Ising model on the body-centred tetragonal lattice, with J₁, J₂, J₄ and J₅

The infinite body-centred tetragonal lattice consists of the integer points (x, y, z) with all three coordinates even or all odd, with metric R² = x² + y² + 3z². Each site has a spin σ = ±1, and H = Σ J σᵢσⱼ, counting each pair once, with couplings labelled by symmetry class.

class | R² | example | pairs per site
1 | 4 | (0,0,0) to (2,0,0) | 2
2 | 5 | (0,0,0) to (1,1,1) | 4
4 | 12 | (0,0,0) to (0,0,2) | 1
5 | 13 | (0,0,0) to (3,1,1) | 8

Bound the ground-state energy per site, E₀, for (J₁, J₂, J₄, J₅) = (4, 4, 3, −3), (3, −2, 2, 2), (5, 1, 1, 1), (3, −3, 2, −1) and (8, −3, −3, −2).

With spatial averages C = ⟨σᵢσⱼ⟩, the energy per site is E = 2J₁C₁ + 4J₂C₂ + J₄C₄ + 8J₅C₅. An inequality that holds in every state of a small cluster can be averaged over all the cluster's symmetry images. That makes it a linear constraint on these moments in any configuration, periodic or not. Below, a, b, c, … are the values on a cluster's sites, in order, and brackets give the classes of their pairs. Each step adds a constraint that the last optimum violates, and minimizes E again. The steps were picked from a wider search, with the final certificate known.

For (4, 4, 3, −3), E = 8C₁ + 16C₂ + 3C₄ − 24C₅. Term by term, E ≥ −51 at the moments (C₁, C₂, C₄, C₅) = (−1, −1, −1, 1).
On the triangle a (0,0,0), b (0,2,0), c (3,1,1) [ab in class 1; ac, bc in 5], ⟨(a+b−c)²⟩ = 3 + 2C₁ − 4C₅ ≥ 1, as the sum is odd, so L₁ = 1 + C₁ − 2C₅ ≥ 0. It was −2 at the last optimum; now linear programming gives E ≥ −35 at (1, −1, −1, 1).
On the triangle a (0,0,0), b (3,1,1), c (0,0,2) [ac in 4; ab, bc in 5], (a−b+c)² ≥ 1 gives L₂ = 1 + C₄ − 2C₅ ≥ 0. It was −2; now E ≥ −29 at (1, −1, 1, 1).
On (−2,0,0), (0,0,0), (1,1,1) [ab in 1; bc in 2; ac in 5], (b+c−a)² ≥ 1 gives L₃ = 1 − C₁ + C₂ − C₅ ≥ 0. It was −2; now E ≥ −83/3 at (−1/3, −1, −1/3, 1/3).
On (0,0,0), (2,0,0), (1,1,1) [ab in 1; ac, bc in 2], (a+b+c)² ≥ 1 gives L₄ = 1 + C₁ + 2C₂ ≥ 0. It was −4/3; now E ≥ −20 at (0, −1/2, 0, 1/2).
On a (−2,0,0), b (0,0,0), c (0,2,0), d (1,−1,1), e (−1,1,1), f (1,1,1), g (0,0,2) [ab, bc, df, ef in 1; ae, bd, be, bf, ce, cf, dg, eg, fg in 2; ac, de in a further class 3, with R² = 8; bg in 4; ad, af, cd in 5; ag, cg in a further class 6, with R² = 16], ⟨(b+c+d+e+f+g−a)²⟩ = 7 + 4C₁ + 14C₂ + 2C₄ − 2C₅ ≥ 1, so L₅ = 3 + 2C₁ + 7C₂ + C₄ − C₅ ≥ 0. It was −1; now E ≥ −237/13 at (1/13, −5/13, 1/13, 7/13).
On a (0,0,0), b (2,0,0), c (−1,1,1), d (1,1,1), e (1,3,1), f (0,0,2), add these lines, whose means follow the arrows:
  ab − de → 0, in class 1
  ad + bd + cf + df → 4C₂
  af → C₄
  −(ae + bc + be + ef) → −4C₅
Over 2⁶ states the least sum is −3, so L₆ = 3 + 4C₂ + C₄ − 4C₅ ≥ 0. It was −8/13; now E ≥ −17 at (0, −1/2, 1, 1/2).
The certificate is E + 17 = 7L₁ + L₃ + L₅ + 2L₆, in which no term is negative. From above, a search of periodic cells suggests σ = −1 only where 3x − y ≡ 0, 2 mod 8 (4-site cell). Per cell 4 of 8, 12 of 16, 0 of 4 and 8 of 32 pairs are antiparallel, which matches the optimum, so E₀ = −17.
Relative to the ordering energy (a uniformly random configuration’s energy minus this one’s), 17, the gap went 200%, 106%, 71%, 63%, 18%, 7.2%, 0, and dropping one constraint reopens it to 71% (L₁) or 7.2% (L₆). Dropping just L₃ or L₅ costs nothing. As C₁ = (3/8)L₁ − (3/8)L₃ + (1/8)L₅ − (1/8)L₆, any configuration within ε of E₀ has −(3/8)ε ≤ C₁ ≤ (1/8)ε.

For (3, −2, 2, 2), E = 6C₁ − 8C₂ + 2C₄ + 16C₅. With L₁ to L₆, E ≥ −32 at (−1, 1, −1, −1).
On the sites of L₁, (a+b+c)² ≥ 1 gives L₇ = 1 + C₁ + 2C₅ ≥ 0. It was −2; now E ≥ −20 at (1, 1, −1, −1).
On (0,0,0), (1,1,1), (0,0,2) [ab, bc in 2; ac in 4], (a−b+c)² ≥ 1 gives L₈ = 1 − 2C₂ + C₄ ≥ 0. It was −2; now E ≥ −16 at (1, 1, 1, −1).
On the sites of L₃, (a−b+c)² ≥ 1 gives L₉ = 1 − C₁ − C₂ + C₅ ≥ 0. It was −2; now E ≥ −40/3 at (−1/3, 1, 1, −1/3).
On the sites of L₄, (a+b−c)² ≥ 1 gives L₁₀ = 1 + C₁ − 2C₂ ≥ 0. It was −4/3; now E ≥ −12 at (0, 1/2, 0, −1/2).
On the sites of L₆, add:
  ab − de → 0, in class 1
  −(ad + bd + cf + df) → −4C₂
  af → C₄
  ae + bc + be + ef → 4C₅
Over 2⁶ states the least sum is −3, so L₁₁ = 3 − 4C₂ + C₄ + 4C₅ ≥ 0. It was −1; now E ≥ −32/3 at (−1/3, 1/3, −1/3, −1/3).
On a (0,0,0), b (2,0,0), c (−1,−1,1), d (−1,1,1), e (1,1,1), f (0,0,2), g (2,0,2), add:
  2cd → 2C₁
  −(ac + ad + ae + be + cf + df + ef + eg) → −8C₂
  af + bg → 2C₄
  bc + bd + cg + dg → 4C₅
Over 2⁷ states the least sum is −4, so L₁₂ = 2 + C₁ − 4C₂ + C₄ + 2C₅ ≥ 0. It was −2/3; now E ≥ −10 at (0, 1/2, 1, −1/2).
The certificate is E + 10 = 5L₇ + L₁₁ + L₁₂. Take σ = −1 only where x − y ≡ 0, 2 mod 8 (4-site cell). Per cell 4 of 8, 4 of 16, 0 of 4 and 24 of 32 pairs are antiparallel, which matches the optimum, so E₀ = −10.
Relative to the ordering energy, 10, the gap went 220%, 100%, 60%, 33%, 20%, 6.7%, 0, and dropping one constraint reopens it to 100% (L₇), 6.7% (L₁₁) or 6.7% (L₁₂). For general couplings the multipliers are J₁ − J₂ − 2J₄ + 2J₅ on L₇, −4J₂ − 4J₄ on L₉, 3J₂ + 3J₄ + 2J₅ − J₁ on L₁₁ and J₁ − 3J₂ − 2J₄ − 2J₅ on L₁₂. Varying J₄ alone, the proof holds for 5/3 ≤ J₄ ≤ 2.

For (5, 1, 1, 1), E = 10C₁ + 4C₂ + C₄ + 8C₅. With L₁ to L₁₂, E ≥ −11 at (−1, 0, −1, 0).
The certificate is E + 11 = 2L₄ + 4L₇ + 4(1 + C₁) + (1 + C₄). Take σ = −1 only where x + y + z ≡ 0, 1 mod 4 (4-site cell). Per cell 8 of 8, 8 of 16, 4 of 4 and 16 of 32 pairs are antiparallel, which matches the optimum, so E₀ = −11.
Relative to the ordering energy, 11, dropping one constraint reopens the gap to 55% (L₇). Dropping just L₄ costs nothing. For general couplings the multipliers are 2J₂ on L₄, 4J₅ on L₇, 2J₁ − 2J₂ − 4J₅ on (1 + C₁) and J₄ on (1 + C₄). Varying J₂ alone, the proof holds for 0 ≤ J₂ ≤ 3.

For (3, −3, 2, −1), E = 6C₁ − 12C₂ + 2C₄ − 8C₅. With L₁ to L₁₂, E ≥ −12 at (1, 1, 1, 1).
The certificate is E + 12 = 4L₁ + 2L₈ + 2L₁₀ + 4(1 − C₂). Take σ = +1 everywhere. Per cell 0 of 2, 0 of 4, 0 of 1 and 0 of 8 pairs are antiparallel, which matches the optimum, so E₀ = −12.
Relative to the ordering energy, 12, dropping one constraint reopens the gap to 17% (L₁₀). Dropping just L₁ or L₈ costs nothing. For general couplings the multipliers are −4J₅ on L₁, J₄ on L₈, 2J₁ + 4J₅ on L₁₀ and −4J₁ − 4J₂ − 2J₄ − 8J₅ on (1 − C₂). Varying J₄ alone, the proof holds for 0 ≤ J₄ ≤ 4. Above 4 the structure is beaten by σ = −1 only where x + y + z ≡ 0, 1 mod 4 (4-site cell), with moments (−1, 0, −1, 0).

For (8, −3, −3, −2), E = 16C₁ − 12C₂ − 3C₄ − 16C₅. With L₁ to L₁₂, E ≥ −19 at (−1, 0, 1, 0).
The certificate is E + 19 = 8L₁ + 6L₁₀ + 2(1 + C₁) + 3(1 − C₄). Take σ = −1 only where x − y ≡ 0 mod 4 (2-site cell). Per cell 4 of 4, 4 of 8, 0 of 2 and 8 of 16 pairs are antiparallel, which matches the optimum, so E₀ = −19.
Relative to the ordering energy, 19, dropping one constraint reopens the gap to 84% (L₁) or 32% (L₁₀). The simpler choice of σ = +1 everywhere has moments (1, 1, 1, 1), so the certificate's nonzero term is 1 + C₁ = 2, and it lies 2·2 = 4 above the lower bound.

The searches whose results were kept took 0.9 s.